Covering a molecule with small reduced density matrices: 6 electrons in 7 orbitals of the cation B=C[CH2+] with the three bonds at C3 each 16° out of plane

The cation C₂H₄B⁺ (SMILES B=C[CH2+], with its heavy atoms numbered from the left), with the three bonds at C3 each 16° out of plane. Bond lengths in Å: B–C2 1.43; C2–C3 1.35; B–H4 1.15; C2–H5 1.11. We keep 6 electrons in 7 delocalized RHF/cc-pVDZ orbitals, named by their main parts, and freeze the other 14. Filled in the mean field: 1 = σ(B–H4) − σ(C2–H5), 2 = σ(B–H4) + σ(C2–H5), 3 = π(B–C2–C3). Empty: 4 = p(B) + π*(C2–C3), 5 = p(B) − π*(C2–C3), 6 = σ*(C2–H5), 7 = σ*(B–H4).

H = Σ h_pq E_pq + ½ Σ (pq|rs)(E_pq E_rs − δ_qr E_ps), where E_pq = a_p†a_q + b_p†b_q, and a and b annihilate up and down electrons. Our bounds are for this finite model, defined by these rounded integrals, with h_pq = h_qp, (pq|rs) = (qp|rs) = (rs|pq) and all others zero. Repulsion integrals under 12 were replaced by their mean field. All energies are in millihartree.
h11 = −2548, h22 = −2648, h33 = −2284, h44 = −1942, h55 = −1920, h66 = −1881, h77 = −1565, h12 = 149, h16 = 87, h17 = −68, h26 = −154, h27 = −74, h34 = −157, h35 = 253, h45 = −122, h67 = 4
(11|11) = 477, (11|22) = 403, (11|33) = 274, (11|44) = 310, (11|55) = 307, (11|66) = 332, (11|77) = 504, (22|22) = 475, (22|33) = 338, (22|44) = 290, (22|55) = 349, (22|66) = 495, (22|77) = 342, (33|33) = 428, (33|44) = 330, (33|55) = 411, (33|66) = 383, (33|77) = 228, (44|44) = 370, (44|55) = 352, (44|66) = 270, (44|77) = 317, (55|55) = 427, (55|66) = 381, (55|77) = 271, (66|66) = 628, (66|77) = 217, (77|77) = 643
(12|12) = 182, (14|14) = 20, (15|15) = 20, (16|16) = 45, (17|17) = 99, (23|23) = 14, (25|25) = 15, (26|26) = 104, (27|27) = 44, (34|34) = 76, (35|35) = 91, (36|36) = 14, (45|45) = 108, (47|47) = 18, (56|56) = 16
(11|12) = 79, (11|26) = 15, (11|34) = 59, (11|35) = −23, (11|45) = 77, (11|67) = −15, (22|12) = −81, (22|34) = 32, (22|35) = −71, (22|45) = 24, (33|12) = −74, (33|16) = −43, (33|17) = 24, (33|26) = 62, (33|27) = 26, (33|34) = −25, (33|35) = −64, (33|45) = −46, (33|67) = 13, (44|12) = 20, (44|16) = −22, (44|17) = 43, (44|26) = 29, (44|27) = 31, (44|35) = 23, (55|12) = −51, (55|16) = −47, (55|17) = 32, (55|26) = 67, (55|27) = 30, (55|34) = −14, (55|35) = −53, (55|45) = −33, (66|12) = −184, (66|17) = 21, (66|23) = 14, (66|26) = −12, (66|27) = 20, (66|35) = −108, (66|45) = −18, (66|67) = 31, (77|12) = 180, (77|17) = −54, (77|26) = 22, (77|27) = −36, (77|34) = 75, (77|45) = 108, (77|67) = −35
(12|17) = −23, (12|27) = −19, (12|34) = 29, (12|35) = 55, (12|45) = 58, (12|67) = −29, (14|15) = 15, (14|47) = 17, (14|57) = 13, (15|23) = 12, (15|47) = 14, (16|26) = −67, (16|27) = −12, (16|35) = 22, (17|27) = 64, (17|34) = 15, (17|45) = 21, (26|35) = −32, (27|45) = 12, (34|35) = −26, (34|45) = 84, (35|45) = −12, (36|56) = −13, (47|57) = 14

We want to raise a lower bound on the energy E of the lowest singlet by treating small clusters of orbitals exactly. Which clusters should they be, and how much does it matter that they agree where they overlap? The variational 2-RDM (two-electron reduced density matrix) lower bound, or bootstrap, is a semidefinite program. Its unknowns are the one- and two-body moments (expectation values), and it minimizes ⟨H⟩ under conditions that the true state meets. The moments that it finds, the minimizer, need not be those of any state. They can be taken real, and averaged over spin rotations. We start with the sum rules ⟨N⟩ = 6, ⟨E_pq N⟩ = 6⟨E_pq⟩ and ⟨S²⟩ = 0, and with ⟨O†O⟩ ≥ 0 for every O that removes two electrons (the P condition), adds two (Q) or moves one (G). At each step we try several further conditions, and keep the cheapest that gains at least half as much as the best.

For orbital 1, say, α1 = a1†a1, β1 = b1†b1, α1′ = 1 − α1, n1 = E11, m1 = 2 − n1, S1 is its spin, and s1 and d1 project on single and double occupation. A configuration lists the number of electrons in each orbital. The upper bound comes from a trial state, here the lowest singlet eigenvector, at −9961.970. Its main configurations, with their weights rounded down, are 2220000 95.2%, 2202000 1.6%, 2200200 0.73%, 2201100 0.48%, 2020020 0.35%, 1120020 0.28%. Numbers are computed in floating point unless they are called proved. Proved bounds are rounded outwards. Unproved energies and gains can be off by 1 in their last digit, as we round them so that they add up. Working uses the printed numbers, an expectation value given without working uses the unrounded moments, and a 0 may be a small number rounded.

Step 1. P, Q and G give −9967.197, which leaves a gap of 5.227. We show a few of the moments, rounded, in units of 10⁻⁴. We mostly pick ones that differ a lot from the trial state's, or that a test below depends on.
moment | meaning | trial state | minimizer
d7 | σ*(B–H4) doubly occupied | 62 | 70
m1m3 | holes in orbital 1 times holes in π(B–C2–C3) | 20 | 240
m3n4 | holes in π(B–C2–C3) times electrons in orbital 4 | 770 | 934
m3n5 | holes in π(B–C2–C3) times electrons in orbital 5 | 428 | 506
n4n6 | electrons in orbital 4 times electrons in σ*(C2–H5) | 8 | 203
S6·S7 | spin correlation of σ*(C2–H5) and σ*(B–H4) | 0 | 7
E71E43 | electrons from orbital 1 to σ*(B–H4) and from π(B–C2–C3) to orbital 4 | −354 | −864
Against the trial state, the minimizer changes the terms of H that move no electrons by +4.68. Among the others, it saves most on moving two electrons from orbital 1 and π(B–C2–C3) to orbital 4 and σ*(B–H4) (−1.53), then a pair from π(B–C2–C3) to orbital 4 (−1.26), then a pair from π(B–C2–C3) to orbital 5 (−1.24).
With K = n4 + n5 + n6 + n7 electrons excited, ⟨K(K − 1)⟩/⟨K⟩ would be 1 for double excitations alone. It is 1.03 in the trial state and 2.12 in the minimizer, whose excitations come in larger bunches.

Erdahl's T1 condition is ⟨O†O + OO†⟩ ≥ 0 for any sum O of products of three annihilators. The three-body terms cancel. T2 is like T1, but for products of a creator followed by two annihilators. The negative eigenvalues of the whole T1 matrix, over spin orbitals, add up to −2006 in those units, with most weight on products of the orbitals 147 (7%), 345 (6%), 126 (5%) and 236 (5%). Those of T2 add up to −10277, led by 4†26 (2%), 3†17 (2%), 3†24 (2%) and 4†16 (2%).

To find the numbered tests, we scan thousands of simple inequalities at the minimizer, and pick a few that it breaks, favouring short ones with a large estimated gain.

(1) The spin of σ*(C2–H5) can couple to σ*(B–H4) only while that holds one electron, and S6·S7 is −¾ in a singlet and ¼ in a triplet. So S6·S7 ≤ ¼ s7.
⟨¼ s7 − S6·S7⟩ = ¼(8) − 7 = −5, which is impossible. The trial state gives 1.9.

(2) X = α3′ + β3′ − α4 − α5 takes integer values, so X(X − 1) ≥ 0.
⟨½X(X − 1)⟩ = ⟨α4 + α5 + α3′β3′ − α3′α4 − β3′α4 − α3′α5 − β3′α5 + α4α5⟩ = 240 + 132 + 314 − 238 − 229 − 131 − 122 + 18 = −16, which is impossible. The trial state gives 10.4.

We can ask that a few orbitals have a positive reduced density matrix, with only the electron numbers and spins that the other orbitals can complete. Its higher moments are new unknowns, shared with any other condition on those orbitals.
A condition's cost is its number of Lagrange multipliers: one for an equation or inequality, and r(r + 1)/2 for each spin block with r rows, which makes 3724 for P, Q and G. Its least eigenvalue is that of its matrix at the current minimizer, in the moments' units, with a row for each distinct product of operators. Its gain is the rise in the bound when we add it and solve again. A density matrix has a row for each allowed state. Higher moments are chosen to make the least eigenvalue as large as possible, even where kept conditions share them.
We rank the small sets of orbitals by an estimate of their gain, and try the leading ones and a few others.
condition | cost | least eigenvalue | gain
density matrix of {6,7} | 15 | −2.7 | 0.025
density matrix of {1,6,7} | 105 | −1.1 | 0.113
density matrix of {2,4,7} | 105 | −0.06 | 0.001
density matrix of {2,6,7} | 105 | −1.4 | 0.159
density matrix of {3,4,5} | 105 | −1.5 | 0.454
We keep the density matrix of {3,4,5}, and the gap falls to 4.773.

T2′ extends T2 by letting each of its two squares add its own single annihilators, on any of the same orbitals, to O. Braces limit O to some orbitals. Doublet or quartet limits O to that spin. Occupation probabilities are only the diagonal of a density matrix: each pattern of up and down electrons on the orbitals gets a nonnegative probability. Three-positivity is ⟨O†O⟩ ≥ 0 for every O with terms of degree one and three, with the three-body moments as new unknowns.
How much of that density matrix was needed? Each of these follows from it, and is tried in its place.
condition | cost | least eigenvalue | gain | part of its gain
occupation probabilities of {3,4,5} | 36 | −0.50 | 0.142 | 31%
T1 on {3,4,5} | 37 | −22 | 0.291 | 64%
quartet T2 on {3,4,5} | 45 | −11 | 0.146 | 32%
density matrices of {3,4}, {3,5} and {4,5} | 45 | 0.09 | 0.000 | 0%
T2′ on {3,4,5} | 606 | −11 | 0.300 | 66%
T1 on {3,4,5} plus T2′ on {3,4,5} | 643 | – | 0.345 | 76%
three-positivity on {3,4,5} | 1094 | −11 | 0.429 | 94%

Step 2.
moment | meaning | trial state | minimizer
m1m3 | holes in orbital 1 times holes in π(B–C2–C3) | 20 | 233
m2m3 | holes in orbital 2 times holes in π(B–C2–C3) | 24 | 210
m3n7 | holes in π(B–C2–C3) times electrons in σ*(B–H4) | 12 | 188
E43² | a pair from π(B–C2–C3) to orbital 4 | −2514 | −2660
E71E43 | electrons from orbital 1 to σ*(B–H4) and from π(B–C2–C3) to orbital 4 | −354 | −835
⟨K(K − 1)⟩/⟨K⟩ is 2.08, against 1.03 in the trial state.

condition | cost | least eigenvalue | gain
density matrix of {1,2,4} | 105 | −2.9 | 0.195
density matrix of {1,2,7} | 105 | −2.1 | 0.718
density matrix of {1,3,7} | 105 | −0.09 | 0.003
density matrix of {1,6,7} | 105 | −0.92 | 0.099
density matrix of {2,6,7} | 105 | −1.3 | 0.171
We keep the density matrix of {1,2,7}, and the gap falls to 4.055.

Step 3.
moment | meaning | trial state | minimizer
m1m3 | holes in orbital 1 times holes in π(B–C2–C3) | 20 | 252
m1n6 | holes in orbital 1 times electrons in σ*(C2–H5) | 97 | 186
m2n6 | holes in orbital 2 times electrons in σ*(C2–H5) | 226 | 294
m3n7 | holes in π(B–C2–C3) times electrons in σ*(B–H4) | 12 | 205
E43² | a pair from π(B–C2–C3) to orbital 4 | −2514 | −2670
⟨K(K − 1)⟩/⟨K⟩ is 1.93, against 1.03 in the trial state.

The negative eigenvalues of T1 add up to −1470, led by 126 (8%), 236 (7%), 147 (6%) and 345 (6%). Those of T2 add up to −7704, led by 3†14 (2%), 3†17 (2%), 4†26 (2%) and 3†15 (2%).

(3) X = α1′ + α2′ − α6 takes integer values, so X(X − 1) ≥ 0.
⟨½X(X − 1)⟩ = ⟨α6 + α1′α2′ − α1′α6 − α2′α6⟩ = 96 + 19 − 47 − 76 = −8, which is impossible. The trial state gives 0.5.

An independent density matrix keeps its higher moments to itself, which matters only if it has two or more orbitals in common with another.
condition | cost | least eigenvalue | gain if independent | gain
density matrix of {1,2,4} | 105 | −0.71 | 0.029 | 0.033
density matrix of {1,2,6} | 105 | −0.81 | 0.190 | 0.264
density matrix of {1,4,7} | 105 | −0.74 | 0.015 | 0.032
density matrix of {1,6,7} | 105 | −0.88 | 0.065 | 0.123
density matrix of {2,6,7} | 105 | −1.5 | 0.147 | 0.151
density matrix of {3,6,7} | 105 | −2.2 | – | 0.100
We keep the density matrix of {1,2,6}, and the gap falls to 3.791.

In one more step we solve with 4 conditions, but the one that we would keep narrows the gap by only 4%. We stop without it.

These three additions cost 315. Leaving out each addition in turn would lose 0.434, 0.676 and 0.264. For comparison, P, Q and G would leave 2.951 with the density matrices of all triples at a cost of 3675, or 1.335 with all of T1 at a cost of 6958, or 0.095 with all of T2′ at a cost of 74781.

For the conditions that we kept, the Lagrange multipliers write H as a constant plus terms with nonnegative expectation values (a sum-of-squares certificate, too long to print). Rounding them and the trial state, checking in exact arithmetic and rounding the result outwards proves −9965.762 ≤ E ≤ −9961.970.
Evaluating the certificate in the trial state shows where the remaining gap is, rounded so as to add up: 0.934 in P, 0.326 in Q, 2.046 in G, 0.141 in the density matrix of {3,4,5}, 0.202 in the density matrix of {1,2,7} and 0.142 in the density matrix of {1,2,6}.